Electron capture from He⁺ (n = 1) into Na¹⁰⁺ (n = 4)

An electron in ℝ³ has H = −½Δ − 11/r_A − 2/r_B in atomic units, with A and B fixed R apart. In ξ = (r_A+r_B)/R and η = (r_B−r_A)/R, the level 4fσ of NaHe¹²⁺ has axial angular momentum m = 0, no node in ξ and 3 nodes in η, and 5gσ has one more in η (the names are those of the united atom). How close do their energies E come for 4 ≤ R ≤ 6?

Bounds are rounded outwards (lower ones down, upper ones up). Percentages and the tables' bounds on the gap come from the printed numbers.

A's n = 4 parabolic state with n₁ = 0, n₂ = 3 has E ≈ −121/32 − 2/R − 36/(11R²) − 624/(121R³), and B's n = 1 state with n₂ = 0 has E ≈ −2 − 11/R. To order 1/R these uncertified curves meet at 9/(57/32) = 5.05, and with all their terms at 4.50. Their combinations have 3 + 0 = 3 or 4 nodes in η.

With E = −2p²/R², 2r_Ar_B(H−E) is the sum of X = −∂(ξ²−1)∂ + p²(ξ²−1) − 13Rξ on ξ > 1 and Y = −∂(1−η²)∂ + p²(1−η²) − 9Rη on |η| < 1. Both levels use X's lowest eigenvalue α, with Y's fourth or fifth β. Those never coincide, so 4fσ and 5gσ can't cross. As α + β grows with p and vanishes at a level, the level is above a trial energy exactly when α + β > 0 there. On Laguerre and Legendre series, X and Y are diagonal plus a sum of squares. Dropping the squares beyond a cut gives exact floors under α and β, and zeroing the coefficients beyond it gives ceilings.
At R = 4.8 and p = 7.1, 4fσ has α ≤ −52.0 and β ≤ 51.4, so α + β ≤ −0.6, and 5gσ has α ≥ −52.1 and β ≥ 52.5, so α + β ≥ 0.4. In Y, 50.41(1−η²) − 43.20η crests at η = −0.43 with the value 59.7, 8.3 above 4fσ's β ≈ 51.4, so the electron has to tunnel from B to A.

At 4.8, cuts at N Laguerre and L Legendre terms give:
N | L | 4fσ | 5gσ | apart by at least | time
2 | 6 | [−25.8, −4.3] | [−16.3, −3.1] | overlap | 6 ms
2 | 8 | [−7.80, −4.34] | [−7.20, −3.86] | overlap | 6 ms
2 | 10 | [−4.80, −4.38] | [−4.36, −4.22] | 0.02 | 7 ms
2 | 12 | [−4.501, −4.444] | [−4.325, −4.280] | 0.119 | 7 ms
3 | 14 | [−4.453, −4.451] | [−4.286, −4.285] | 0.165 | 8 ms

From 4 to 6 the two trade places. The last column has each one's probability (uncertified) of being on B's side of the crest in Y's potential.
R | 4fσ | 5gσ | gap ≤ | on B
4 | [−4.90, −4.89] | [−4.48, −4.47] | 0.43 | 0.67, 0.31
4.4 | [−4.64, −4.63] | [−4.40, −4.39] | 0.25 | 0.54, 0.44
4.8 | [−4.4514, −4.4513] | [−4.2852, −4.2851] | 0.167 | 0.21, 0.76
5.2 | [−4.36, −4.35] | [−4.14, −4.13] | 0.23 | 0.04, 0.95
6 | [−4.25, −4.24] | [−3.85, −3.84] | 0.41 | <0.01, 0.99

A table says nothing between its rows, but the product RE falls as R grows, by the virial theorem. So on a stretch [x, y] the gap is at least (y × 5gσ's floor at y − x × 4fσ's ceiling at x)/y. For instance,
on [5.61, 6], (5.61×4.28 − 6×3.85)/6 ≥ 0.151;
on [5.35, 5.61], (5.35×4.32 − 5.61×3.98)/5.61 ≥ 0.139;
on [5.17, 5.35], (5.17×4.35 − 5.35×4.08)/5.35 ≥ 0.123;
on [4.836, 4.93], (4.836×4.439 − 4.93×4.239)/4.93 ≥ 0.115;
on [4.748, 4.836], (4.748×4.469 − 4.836×4.273)/4.836 ≥ 0.114;
on [4.656, 4.748], (4.656×4.505 − 4.748×4.303)/4.748 ≥ 0.114;
on [4.2, 4.41], (4.2×4.75 − 4.41×4.4)/4.41 ≥ 0.123;
on [4, 4.2], (4×4.89 − 4.2×4.44)/4.2 ≥ 0.217.
12 stretches prove a gap of at least 0.100, 27 stretches (0.3 s) prove 0.150, and 63 stretches (0.7 s) prove 0.163. So the least gap is in [0.163, 0.167], which fixes it to 2.5%; its top end is 8.4% of He⁺'s n = 1 binding energy.